19 + 8 unequal charges on the sphere S² with the Gaussian core exp(−3r²)

27 classical particles lie on the unit sphere in ℝ³: 19 of kind A with charge q = 1 and 8 of kind B with charge q = 10. A pair at chord distance r has the energy qq′ times exp(−3r²). Enclose the lowest total energy E₀.

Bounds are rounded outwards (lower ones down, upper ones up). Unless stated otherwise, gaps come from the printed bounds.

With t = x·y = 1 − r²/2, two unit charges have f(t) = exp(6t − 6). The zonal polynomials of S² are P₁ = t, P₂ = (3t² − 1)/2, P₃ = (5t³ − 3t)/2, P₄ = (35t⁴ − 30t² + 3)/8, … By the addition theorem, Σ_ij z_i z_j P_k(t_ij) ≥ 0 for any weights z.

First take z = q. Then any h = Σ c_k P_k ≤ f with c₁, c₂, … ≥ 0 gives E₀ ≥ [9801c₀ − 819h(1)]/2, as Σq = 99 and Σq² = 819. That is the Delsarte–Yudin problem for M = 1089/91 ≈ 11.967 equal particles. If their low multipoles vanished, a particle's partners would have Σ t^j = M⟨t^j⟩ − 1, with the uniform average ⟨t^j⟩, that is −1, 2.989, −1, 1.3934, −1, … The best h of degree m touches f at the nodes t of their Gauss or Radau rule, with weights w, and proves 409.5 Σ w f. The table uses the unrounded t and w.
m | t (w) | f(t) | lower bound
1 | −0.091 (10.97) | 0.001434 | 6.4
2 | −1 (2.66), 0.200 (8.31) | 6.144×10⁻⁶, 0.008208 | 27.9
3 | −0.641 (5.12), 0.390 (5.85) | 5.306×10⁻⁵, 0.02568 | 61.6
4 | −1 (0.99), −0.448 (4.98), 0.446 (4.99) | 6.144×10⁻⁶, 0.0001683, 0.03603 | 74.0

A single h touches f at the same t for all pairs, whatever their charges. Instead give pairs of the kinds a and b their own h_ab = c_ab + Σ G_k[a, b] P_k ≤ f. If the matrices G_k are positive semidefinite, each multipole term T_k = ½ Σ_ij q_i q_j G_k[a_i, a_j] P_k(t_ij) is nonnegative, and E is a constant plus Σ_pairs qq′(f − h_ab) + Σ T_k. A certificate of degree 4, checked in interval arithmetic, is
h_AA = 0.05507 + 0.1964 P₁ + 0.2139 P₂ + 0.1871 P₃ + 0.1143 P₄
h_AB = 0.05155 + 0.1316 P₁ + 0.1361 P₂ + 0.0922 P₃ + 0.0361 P₄
h_BB = 0.0373 + 0.0882 P₁ + 0.0866 P₂ + 0.0488 P₃ + 0.0131 P₄
The G_k pass an exact positivity test, with determinants 3.9×10⁻⁶, 5.3×10⁻⁷, 0.00063, 0.00019. The constant is qq′c_ab for each pair, less ½q² Σ_k G_k[a, a] for each particle:
E₀ ≥ 171 × 0.05507 + 1520 × 0.05155 + 2800 × 0.0373 − 9.5 × 0.7117 − 400 × 0.2367 = 90.77182.

Semidefinite programs give the best certificates. The middle columns are the dual optimum's nearest shell with at least 0.05 partners, as t (partners), and are uncertified.
degree | A around A | A around B | B around B | lower bound | seconds
1 | 0.047 (18) | −0.039 (19) | −0.125 (7) | 6.8 | 0.08
2 | 0.397 (15.04) | 0.272 (13.68) | 0.149 (5.46) | 30.9 | 0.1
4 | 0.766 (11.93) | 0.526 (6) | 0.369 (3.86) | 90.8 | 0.2
6 | 0.864 (8.08) | 0.532 (5.56) | 0.378 (3.8) | 98.88 | 0.3
9 | 0.922 (5.35) | 0.506 (4.46) | 0.394 (3.88) | 100.775 | 0.5
15 | 1 (0.9) | 0.501 (4.53) | 0.394 (3.88) | 100.818 | 0.9
24 | 1 (0.82) | 0.502 (4.59) | 0.394 (3.87) | 100.823 | 1.7

The best of 800 numerical descents has its nearest pairs in these ranges (up to four in a row).
pairs | t (partners) | energy of all such pairs
A around A | 1 to 0.98 (1.26), 0.91 to 0.72 (6.53), 0.62 to 0.54 (2.32), 0.48 to 0.46 (1.26) | 37.2114
A around B | 0.57 to 0.54 (4.25), 0.21 to 0.2 (1), 0.13 (0.5), 0.04 to 0.01 (1.5) | 24.9059
B around B | 0.41 to 0.35 (3.75), −0.38 (0.5), −0.53 to −0.58 (2.25), −0.97 (0.5) | 39.6563
So 100.823 ≤ E₀ ≤ 101.774. Relative to the upper bound, the gap is 27% with a single h of degree 4, and with matrices 93% at degree 1, 70% at 2, 11% at 4, 2.8% at 6, 0.98% at 9, 0.94% at 15 and 0.93% at 24.

From unrounded values, the last gap comes from f − h on AB pairs (26%), f − h on BB pairs (14%), T₃ (14%), T₇ (10%) and other terms, each no larger (36% in all). In the degree-24 certificate, the top eigenvectors of G₁, G₂, …, times the charges, weight a B 6.75, 6.34, 5.19, 3.75, 1.41, −1.15, −3, −2.62 times as much as an A, against the charge ratio 10.